The lowest δ level of NHe⁸⁺ at R = 1.1, by local energies

In atomic units and in the 3D continuum, one electron has h = −∇²/2 − 7/r₁ − 2/r₂, with the two centres fixed 1.1 apart. Bound its lowest energy E with angular momentum 2 about the axis.

Final and intermediate bounds are rounded outwards (lower ones down, upper ones up), with their coefficients and those of P rounded in the safe direction. Gaps come from the printed bounds.

1. The united atom. Giving the centres 7/9 and 2/9 of the kinetic energy makes h an average of two atoms of charge 9, whose lowest level here has n = 3: E ≥ −9²/18 = −4.5.

2. Separation. Put ξ = (r₁ + r₂)/1.1, η = (r₂ − r₁)/1.1, x = (1 − η)/2 and ψ = ρ²e^(2iφ)·(ξ + c)^σ·e^(βη − pξ)P(x), with σ = 9.9/(2p) − 3. Then hψ/ψ + 2p²/1.1² = (GP/P − f)/(2r₁r₂), where y = 1/(ξ + c),
f = σ[2pc + σ + 5 − 2(p(c² − 1) + c(σ + 2))y + (σ − 1)(c² − 1)y²] and GP = x(1 − x)(4(p² − β²)P + 4βP′ − P″) + (1 − 2x)((6β − 5.5)P − 3P′).
By Barta's inequality, P > 0 and GP ≥ P·max f prove that h, at angular momentum 2, is at least −2p²/R², with R the distance between the centres. P comes from the power series, and a polynomial is nonnegative on [0, 1] if its coefficients' running sums are. Here ρ and φ are cylindrical coordinates.
At p = 1.564, σ = 9.9/3.128 − 3 ≈ 0.16496, and c = 0.57 gives f ≤ 1.1462 − 0.0587y + 0.0930y² ≤ 1.1466 for 0 < y ≤ 1/1.57.
With β = 0.9, P = 1 − 0.42x + 0.4x² has GP − 1.1466P = 0.0134 + 0.035956x + 0.11633472x² + 2.56639488x³ − 2.6177536x⁴, with running sums 0.0134, 0.049356, 0.16569072, 2.7320856, 0.114332.
So E ≥ −2·1.564²/1.1² ≥ −4.04314.
At p = 1.5556, σ = 9.9/3.1112 − 3 ≈ 0.18205, and c = 0.566 gives f ≤ 1.26399 − 0.06473y + 0.10121y² ≤ 1.26399 for 0 < y ≤ 1/1.566.
With β = 0.8, P = 1 − 0.6547x + 0.4727x² − 0.1258x³ + 0.0701x⁴ has GP − 1.26399P = 0.00011 + 0.000549693x − 0.000583006568x² + 0.000888019056x³ + 0.05370438516x⁴ + 0.595582869696x⁵ − 0.499081537344x⁶, with running sums 0.00011, 0.000659693, 0.000076686432, 0.000964705488, 0.054669090648, 0.650251960344, 0.151170423.
So E ≥ −2·1.5556²/1.1² ≥ −3.99983.

3. A trial state. Take ρ²e^(2iφ)·e^(−1.5ξ)Y with Y = 1 + η + 0.6η² + 0.2η³. The volume element is (ξ² − η²)dξ dη. So for charges Z₁ and Z₂ and a decay rate w in ξ, ⟨h⟩ = 2⟨w²(ξ² − 1) + (1 − η²)Y′²/Y² − R(Z₁ + Z₂)ξ − R(Z₁ − Z₂)η⟩/(R²⟨ξ² − η²⟩), with separate averages over ξ and η. The prefactor is harmonic, so it only changes the weights. The weight (ξ² − 1)²e^(−3ξ) on ξ > 1 gives ⟨ξ⟩ = 47/21 and ⟨ξ²⟩ = 115/21. Also
Y² = 1 + 2η + 2.2η² + 1.6η³ + 0.76η⁴ + 0.24η⁵ + 0.04η⁶ and (1 − η²)Y′² = 1 + 2.4η + 1.64η² − 0.96η³ − 2.28η⁴ − 1.44η⁵ − 0.36η⁶.
The weight (1 − η²)²Y² has mean 62432/86625 on |η| < 1, and gives ⟨η⟩ = 530/1951, ⟨η²⟩ = 4965/25363 and ⟨(1 − η²)Y′²/Y²⟩ = 1614/1951. So
⟨h⟩ ≈ 2(1.5²·4.47619 + 0.8272681 − 9.9·2.238095 − 5.5·0.2716556)/(1.1²(5.476190 − 0.1957576)), and ⟨h⟩ ≤ −3.99183.

Result: −3.99983 ≤ E ≤ −3.99183. Relative to the trial state's total binding, 3.99183, the gaps are 12.7% (united atom), 1.3% (P of degree 2) and 0.20% (P of degree 4). Numerical separation gives −3.99236 (uncertified), 0.00747 above the lower bound and 0.00053 below the upper. At p = 1.5556, the best functions of ξ and η would have max f ≈ 1.254648 and min GP/P ≈ 1.278586 (uncertified), where the proof has 1.26399 for both.
With the centres' own energy 14/1.1, the total lies between 8.72744 and 8.73545, at least 11.44966 above the separated limit −49/18.

Second case. One electron has h = −∇²/2 − 7/r₁ − 2/r₂, with the two centres fixed 2.6 apart.

1. The united atom. As in the last case.

2. Separation. Put ξ = (r₁ + r₂)/2.6, η = (r₂ − r₁)/2.6, x = (1 − η)/2 and ψ = ρ²e^(2iφ)·(ξ + c)^σ·e^(βη − pξ)P(x), with σ = 23.4/(2p) − 3. Then hψ/ψ + 2p²/2.6² = (GP/P − f)/(2r₁r₂), where y = 1/(ξ + c),
f = σ[2pc + σ + 5 − 2(p(c² − 1) + c(σ + 2))y + (σ − 1)(c² − 1)y²] and GP = x(1 − x)(4(p² − β²)P + 4βP′ − P″) + (1 − 2x)((6β − 13)P − 3P′).
At p = 3.54, σ = 23.4/7.08 − 3 ≈ 0.30508, and c = 0.74 gives f ≤ 3.217 − 0.063y + 0.096y² ≤ 3.217 for 0 < y ≤ 1/1.74.
With β = 2.3, P = 1 − 0.9x + 2x² has GP − 3.217P = 0.283 − 0.1383x + 14.64984x² + 44.00256x³ − 57.9328x⁴, with running sums 0.283, 0.1447, 14.79454, 58.7971, 0.8643.
So E ≥ −2·3.54²/2.6² ≥ −3.70758.
At p = 3.419, σ = 23.4/6.838 − 3 ≈ 0.42205, and c = 0.718 gives f ≤ 4.3606 − 0.0697y + 0.1182y² ≤ 4.3606 for 0 < y ≤ 1/1.718.
With β = 2.4, P = 1 − 0.99x + 1.05x² − 0.22x³ + 0.6x⁴ has GP − 4.3606P = 0.0094 + 0.005238x + 0.12806444x² − 0.07945024x³ + 19.69347012x⁴ − 5.27103992x⁵ − 14.2309464x⁶, with running sums 0.0094, 0.014638, 0.14270244, 0.0632522, 19.75672232, 14.4856824, 0.254736.
So E ≥ −2·3.419²/2.6² = −3.45845.
At p = 3.408, σ = 23.4/6.816 − 3 ≈ 0.43310, and c = 0.716 gives f ≤ 4.4667 − 0.0703y + 0.1197y² ≤ 4.4667 for 0 < y ≤ 1/1.716.
With β = 2.5, P = 1 − 0.823x + 0.79x² − 0.179x³ + 0.267x⁴ + 0.141x⁵ + 0.241x⁶ has GP − 4.4667P = 0.0023 − 0.0000499x + 0.000635512x² + 0.019061028x³ − 0.008271364x⁴ + 0.006399076x⁵ + 19.453835444x⁶ − 13.2782144x⁷ − 5.171343296x⁸, with running sums 0.0023, 0.0022501, 0.002885612, 0.02194664, 0.013675276, 0.020074352, 19.473909796, 6.195695396, 1.0243521.
So E ≥ −2·3.408²/2.6² ≥ −3.43624.

3. A trial state. Take ρ²e^(2iφ)·e^(−3.2ξ)Y with Y = 1 + 2.4η + 3.5η² + 5η³ + 3η⁴. The weight (ξ² − 1)²e^(−6.4ξ) on ξ > 1 gives ⟨ξ⟩ = 77363/50528 and ⟨ξ²⟩ ≈ 2.4353984. Also
Y² = 1 + 4.8η + 12.76η² + 26.8η³ + 42.25η⁴ + 49.4η⁵ + 46η⁶ + 30η⁷ + 9η⁸ and (1 − η²)Y′² = 5.76 + 33.6η + 115.24η² + 234η³ + 272η⁴ + 92.4η⁵ − 249η⁶ − 360η⁷ − 144η⁸.
The weight (1 − η²)²Y² has mean about 3.16550827 on |η| < 1, and gives ⟨η⟩ ≈ 0.56960949, ⟨η²⟩ ≈ 0.38145254 and ⟨(1 − η²)Y′²/Y²⟩ ≈ 4.7355944. So
⟨h⟩ ≈ 2(3.2²·1.4353984 + 4.7355944 − 23.4·1.5310917 − 13·0.56960949)/(2.6²(2.4353984 − 0.38145254)), and ⟨h⟩ ≤ −3.42800.

Result: −3.43624 ≤ E ≤ −3.428. Relative to the trial state's total binding, 3.428, the gaps are 31.3% (united atom), 8.2% (P of degree 2), 0.89% (P of degree 4) and 0.24% (P of degree 6). Numerical separation gives −3.43071 (uncertified). At p = 3.408, the best functions of ξ and η would have max f ≈ 4.45975 and min GP/P ≈ 4.49775 (uncertified), where the proof has 4.4667 for both.
With the centres' own energy 14/2.6, the total lies between 1.94837 and 1.95662, at least 4.67059 above the separated limit −49/18.